Lowest level of a nonomino with hard, attractive and free walls

A B · ·
C D E ·
F G H I

In the union of these 9 unit squares, a particle has the energy ∫|∇ψ|² + ∮αψ², so that ∂ψ/∂n + αψ = 0 on the boundary. Here α = 0 (free, or Neumann) along the bottom of FGHI; α = −0.5 along the right of I; and α = ∞ (hard, ψ = 0) on every other wall. Bound the lowest eigenvalue λ, in the continuum, and decide its sign. Then bound the probabilities of some well-occupied squares.

Bounds, including those on probabilities, are rounded outwards (lower ones down, upper ones up). Gaps and the probabilities' ranges come from the printed numbers.

Along a straight run of squares, the energy per unit probability is at least the lowest level of an interval with the same length and end coefficients.

direction | runs | length | α at the ends | level ≥
along x | AB | 2 | ∞, ∞ | 2.467
along x | CDE | 3 | ∞, ∞ | 1.096
along x | FGHI | 4 | −0.5, ∞ | −0.230
along y | ACF, BDG | 3 | 0, ∞ | 0.274
along y | EH | 2 | 0, ∞ | 0.616
along y | I | 1 | 0, ∞ | 2.467

No square's two runs are cheaper than F's, so slicing gives λ ≥ 0.044.

From above, try a piecewise bilinear ψ with these corner values:

 0  0  0  ·  ·
 0  6  0  0  ·
 0 13 15  0  0
 0 17 20 13 10

Summed over A to I, ∫|∇ψ|² = (144 + 144 + 664 + 814 + 900 + 1390 + 160 + 1276 + 816)/6 = 3154/3 and ∫ψ² = (144 + 144 + 1132 + 2992 + 900 + 2716 + 9586 + 5806 + 1596)/36 = 6254/9. The integral of ψ² is 100/3 where α = −0.5. So λ ≤ 4656/3127 ≤ 1.489.

Hersch's method gives each shared edge its own number p, and adds p∫ψ² over that edge to the energy on one side and −p∫ψ² on the other, which changes nothing in total. Each square then separates into intervals with these Robin coefficients at their ends (α at walls), and λ is at least the lowest square's level. The table gives each interval's two coefficients and its ground state, with rounded constants and coordinates measured within the square, and adds up the exact levels, each rounded down.

square | x ends: ground state | y ends: ground state | level ≥
A | (∞, −0.6): sin(1.05x) | (−0.98, ∞): sin(0.244(1−y)) | 1.108 + 0.059 = 1.167
B | (0.6, ∞): sin(1.88(1−x)) | (−1.68, ∞): sinh(1.53(1−y)) | 3.533 − 2.339 = 1.194
C | (∞, −0.61): sin(1.04x) | (−0.43, 0.98): sin(0.329(1−y) + 0.32) | 1.082 + 0.108 = 1.190
D | (0.61, 0.45): cos(0.984x − 0.55) | (−0.52, 1.68): sin(0.454(1−y) + 0.26) | 0.968 + 0.205 = 1.173
E | (−0.45, ∞): sin(1.22(1−x)) | (−1.1, ∞): sinh(0.553(1−y)) | 1.479 − 0.307 = 1.172
F | (∞, −0.72): sin(0.891x) | (0, 0.43): cos(0.612y) | 0.794 + 0.374 = 1.168
G | (0.72, 0.13): cos(0.853x − 0.70) | (0, 0.52): cos(0.664y) | 0.726 + 0.441 = 1.167
H | (−0.13, 0.66): cos(0.613x + 0.21) | (0, 1.1): cos(0.890y) | 0.376 + 0.792 = 1.168
I | (−0.66, −0.5): cosh(1.14(1−x) − 0.47) | (0, ∞): cos(πy/2) | −1.291 + 2.467 = 1.176

Hence λ ≥ 1.167, set by A and G. Subdividing tightens this. Each row below uses the optimal p on its grid for the lower bound, and Rayleigh–Ritz with piecewise biquadratic functions for the upper one. The best trial state's kinetic energy is 1.32. Graded parts grow as 1:3:5:… from both ends.

parts per side | numbers p | functions | lower | upper | gap/kinetic energy | time
1 | 11 | 32 | 1.171 | 1.283 | 8.5% | 7 ms
2 equal | 58 | 136 | 1.218 | 1.272 | 4.1% | 10 ms
4 graded | 260 | 560 | 1.247 | 1.267 | 1.5% | 20 ms
8 graded | 1096 | 2272 | 1.2596 | 1.2654 | 0.44% | 90 ms
16 graded | 4496 | 9152 | 1.2636 | 1.2653 | 0.13% | 0.6 s

The attraction is too weak to pull λ below zero, which slicing is the first to prove.

Add a potential ±v where the ground state has probability P. As a trial state it gives λ(±v) ≤ λ ± vP, so with λ ≤ 1.2653, Hersch's lower bounds on λ(+v) and λ(−v) confine P.

place | v | λ(+v) ≥ | λ(−v) ≥ | proved range of P | best trial state
G | 0.2 | 1.3301 | 1.1912 | 32.4% to 37.1% | 34.8%
H | 0.2 | 1.3119 | 1.2096 | 23.3% to 27.9% | 25.5%
D | 0.5 | 1.3151 | 1.2012 | 9.9% to 12.9% | 11.3%
I | 0.2 | 1.2811 | 1.2390 | 7.9% to 13.2% | 10.3%